Glauber dynamics of a lattice gas on the square lattice

Every site of the square lattice (each site has 4 neighbours) has a particle (●) or none (○). A configuration's weight has a factor 1/3 per bond with both ends occupied and 2/3 per particle. At rate 1 each site is redrawn given the rest. Bound the generator's least nonzero decay rate Δ, for all large periodic systems whose sides are multiples of 6 cells.

All bounds and ranges are rounded outwards (lower limits down, upper ones up). The percentage width comes from the printed bounds.

Dobrushin's bound. A one-site difference between two coupled copies heals at rate 1. It spreads to a neighbour no faster than its influence, the total variation by which it changes that neighbour's law. So Δ ≥ 1 − Σ influence. Throughout, outside neighbours are treated as independent, even if shared or adjacent, which only adds cases. A site's law, as one neighbour (the partner) changes, with one row for each value of its odds:
other neighbours | odds ●:○ without the partner | P(●) if the partner is ●, ○ | influence
●●● | 2:81 | 2/245, 2/83 | 324/20335
●●○ | 2:27 | 2/83, 2/29 | 108/2407
●○○ | 2:9 | 2/29, 2/11 | 36/319
○○○ | 2:3 | 2/11, 2/5 | 12/55
Here 1 − (4·12/55) gives Δ ≥ 7/55.

Pairs. Minus the generator is a sum H of projectors hₓ = 1 − (conditional average over site x), which commute unless adjacent, so H² ≥ H + Σ{h,h′} over bonds. Also {h,h′} ≥ −c(h + h′), with c the two sites' maximal correlation given the rest. The largest distinct values:
their odds without each other | joint weights | c²
2:3, 2:3 | [[4,18], [18,27]] | 216²/(22·45·22·45) = 144/3025
So the largest c equals the largest influence, and this gains nothing on Dobrushin.

The coefficient of h may depend on the other sites, which h leaves alone. An exact check shows {h,h′} + ah + a′h′ ≥ 0 with these a, listed by the site's odds without its partner, for partner ●, ○:
2:81 → 0.17, 0.02; 2:27 → 0.22, 0.05; 2:9 → 0.3, 0.1; 2:3 → 0.39, 0.17
Over its bonds, a site's a add up to 4·0.17 = 0.68 amid ●●●●; 0.02 + 3·0.22 = 0.68 amid ●●●○; 2·0.05 + 2·0.3 = 0.7 amid ●●○○; 3·0.1 + 0.39 = 0.69 amid ●○○○; 4·0.17 = 0.68 amid ○○○○. The largest possible sum is 0.7, so Δ ≥ 0.3.

Clusters. A semidefinite program shares the products in H² among the bonds and the connected sets of k sites, so that each set's Σb{h,h′} + Σah is ≥ 0 for every boundary. Then Δ ≥ 1 − Σa, summed over the sets that contain a site.
k | shapes | boundary cases | Δ ≥ (each a constant) | Δ ≥ (each a depends on the neighbours) | unknowns in the latter | seconds
2 | 1 | 10 | 0.127 | 0.325 | 8 | 0.02
3 | 1 | 40 | 0.204 | 0.347 | 27 | 0.08
4 | 3 | 149 | 0.278 | 0.363 | 61 | 1
5 | 4 | 663 | 0.347 | 0.380 | 153 | 44
Without the positive products of non-neighbours, k = 5 gives 0.342.

Upper bound. Δ ≤ ⟨H²⟩/⟨H⟩ for any test function. Take Σεₓuₓ, with u = 1, 0 on ●, ○ and ε alternating in sign. With dₓ = hₓuₓ, the ratio is 1 + 2Σ_bonds Re(ε*ε′)⟨dd′⟩/Σ_sites |ε|²⟨d²⟩. Each average lies between its extremes over all boundary conditions of a surrounding patch:
patch | ⟨d²⟩ | ⟨dd′⟩ | Δ ≤
8 sites (0.01 s) | 0.123 to 0.218 | 0.0171 to 0.041 | 0.687
10 sites (0.01 s) | 0.125 to 0.201 | 0.0175 to 0.0375 | 0.652
14 sites (0.03 s) | 0.127 to 0.175 | 0.018 to 0.0311 | 0.589
20 sites (0.4 s) | 0.144 to 0.173 | 0.0189 to 0.0252 | 0.564
Per cell, the last is 1 + (−4·0.0189)/(0.173). So 0.380 ≤ Δ ≤ 0.564, a width of 33% of the upper bound.